Contact forces on a line: energy bounds for AAABBB with masses 2 : 3

Particles on a continuous line, at zero total momentum, have H = Σpᵢ²/2mᵢ − Σgᵢⱼ δ(xᵢ − xⱼ), with ħ = 1, masses m_A = 2 and m_B = 3, and couplings g_AA = 1, g_AB = 2 and g_BB = 2. Like particles are bosons. Bound the bottom E of the spectrum of AAABBB, and test its stability.

Bounds given as decimals are rounded outwards (lower ones down, upper ones up), and decimal values of ε down. Percentages come from the printed numbers.

Pairs. If the kinetic energy is shared out as Σaᵢⱼpᵢⱼ², with pᵢⱼ conjugate to xᵢ − xⱼ, each attractive pair contributes at least −g²/4a. With μ the reduced mass, the naive a = 1/(10μ) drops the pairs' overall motion, and Hall and Post's a = (mᵢ + mⱼ)/(2μΣm) does not. Their optimized version also mixes spectators' momenta into each pᵢⱼ (particles are numbered alphabetically). Percentages are gaps to the best upper bound, relative to its size.
The attractive pairs AA, AB and BB get a = (1/10, 1/12, 1/15) and E ≥ 3 × (−5/2) + 9 × (−12) + 3 × (−15) = −321/2 (125%), or a = (2/15, 5/36, 2/15) and E ≥ 3 × (−15/8) + 9 × (−36/5) + 3 × (−15/2) = −3717/40 (30%). With p₁₂ = (p₁ − p₂)/2, p₁₄ = (p₁ − p₄)/2 − (3/22)(p₂ + p₃) − (5/44)(p₅ + p₆) and p₄₅ = (p₄ − p₅)/2, the shares can be a = (0.086419, 0.15243, 0.13120), rounded down, and E ≥ −90.59 (27%).

Orderings. Cut space into the orderings of the particles, and split each contact's g into shares y and y′ for the two orderings that meet there. In one ordering, give the particles numbers u that step up by y from left to right. Completing the squares |∂ᵢΨ + 2mᵢuᵢΨ|², with Σmu shifted to 0, absorbs those shares and leaves the energy ε = −2[Σmu² − (Σmu)²/Σm], so E ≥ min ε. One choice is y = g/2. Another is Barta's, 2mᵢuᵢ = −∂ᵢ ln ψ for ψ = exp(−Σκᵢⱼ|xᵢ − xⱼ|) with κ = μg, and then ε is ψ's local energy. Mirror images are counted together.
Here κ = 1 (AA), 12/5 (AB) and 3 (BB).
ordering | ε for y = g/2 | 2mu from ψ | its ε
AAABBB | −59 | −46/5, −36/5, −26/5, 6/5, 36/5, 66/5 | −394/5
AABABB | −379/5 | −46/5, −36/5, −18/5, −2/5, 36/5, 66/5 | −74
AABBAB | −1093/15 | −46/5, −36/5, −18/5, 12/5, 22/5, 66/5 | −1778/25
AABBBA | −197/3 | −46/5, −36/5, −18/5, 12/5, 42/5, 46/5 | −1754/25
ABAABB | −346/5 | −46/5, −42/5, −12/5, −2/5, 36/5, 66/5 | −1802/25
ABABAB | −436/5 | −46/5, −42/5, −12/5, 12/5, 22/5, 66/5 | −346/5
ABABBA | −1192/15 | −46/5, −42/5, −12/5, 12/5, 42/5, 46/5 | −1706/25
ABBAAB | −1027/15 | −46/5, −42/5, −12/5, 12/5, 22/5, 66/5 | −346/5
BAAABB | −59 | −66/5, −22/5, −12/5, −2/5, 36/5, 66/5 | −1826/25
BAABAB | −379/5 | −66/5, −22/5, −12/5, 12/5, 22/5, 66/5 | −1754/25
Halving is limited by ABABAB, where u = (0, 1, 2, 3, 4, 5) and E ≥ −2[145 − 39²/15] = −436/5 (22%). Barta's choice is limited by AAABBB, and gives E ≥ −394/5 (11%).

Best shares. Maximizing min ε, with y + y′ ≥ g at each contact, is a convex problem, whose solution is rounded here. The last column compares its multipliers with the orderings' probabilities in the best one-term trial state shown below, each rounded so that they add up to 1.
ordering | y | ε | probability
AAABBB | 0.5, 0.5, 1.321, 1, 1 | −71.30 | 0.096 / 0.086
AABABB | 0.5, 1.086, 0.679, 1.147, 1 | −71.30 | 0.098 / 0.093
AABBAB | 0.5, 1.127, 1, 0.853, 0.991 | −71.32 | 0.108 / 0.107
AABBBA | 0.5, 1.173, 1, 1, 1.009 | −71.32 | 0.149 / 0.154
ABAABB | 0.872, 0.914, 0.5, 1.193, 1 | −71.28 | 0.088 / 0.086
ABABAB | 0.901, 0.873, 0.942, 0.807, 1.025 | −71.31 | 0.098 / 0.100
ABABBA | 0.937, 0.827, 1, 1, 0.975 | −71.30 | 0.136 / 0.144
ABBAAB | 0.939, 1, 1.058, 0.5, 1.063 | −71.30 | 0.097 / 0.100
BAAABB | 1.128, 0.5, 0.5, 1.239, 1 | −71.32 | 0.061 / 0.060
BAABAB | 1.099, 0.5, 1, 0.761, 1.061 | −71.27 | 0.069 / 0.070
So E ≥ −71.32, and with six decimals in y, E ≥ −71.299 (0.045%, 0.1 s).

Upper bounds. The state exp(−Σ c × gap between neighbours) is continuous if each rate c depends only on the two groups that the gap separates, and an ordering then has weight Π1/c, as does its mirror image.
Barta's ψ has c = 46/5 (A|AABBB), 66/5 (B|AAABB), 82/5 (AA|ABBB), 88/5 (AB|AABB), 102/5 (BB|AAAB), 108/5 (AAA|BBB) and 20 (AAB|ABB), and the weighted mean of its ε gives E ≤ −71.23. A sum of six such terms gives −71.267 (1.1 s).

Result. The same method bounds the fragments, whose energies are the break-up thresholds. For the whole cluster, −71.299 ≤ E ≤ −71.267. The thresholds obey E(AABBB) ≥ −46.587, E(AAABB) ≥ −35.353, E(ABBB) + E(AA) ≥ −27.469 and E(AABB) + E(AB) ≥ −23.419, and the rest are no lower than the last, so AAABBB is stable by at least 24.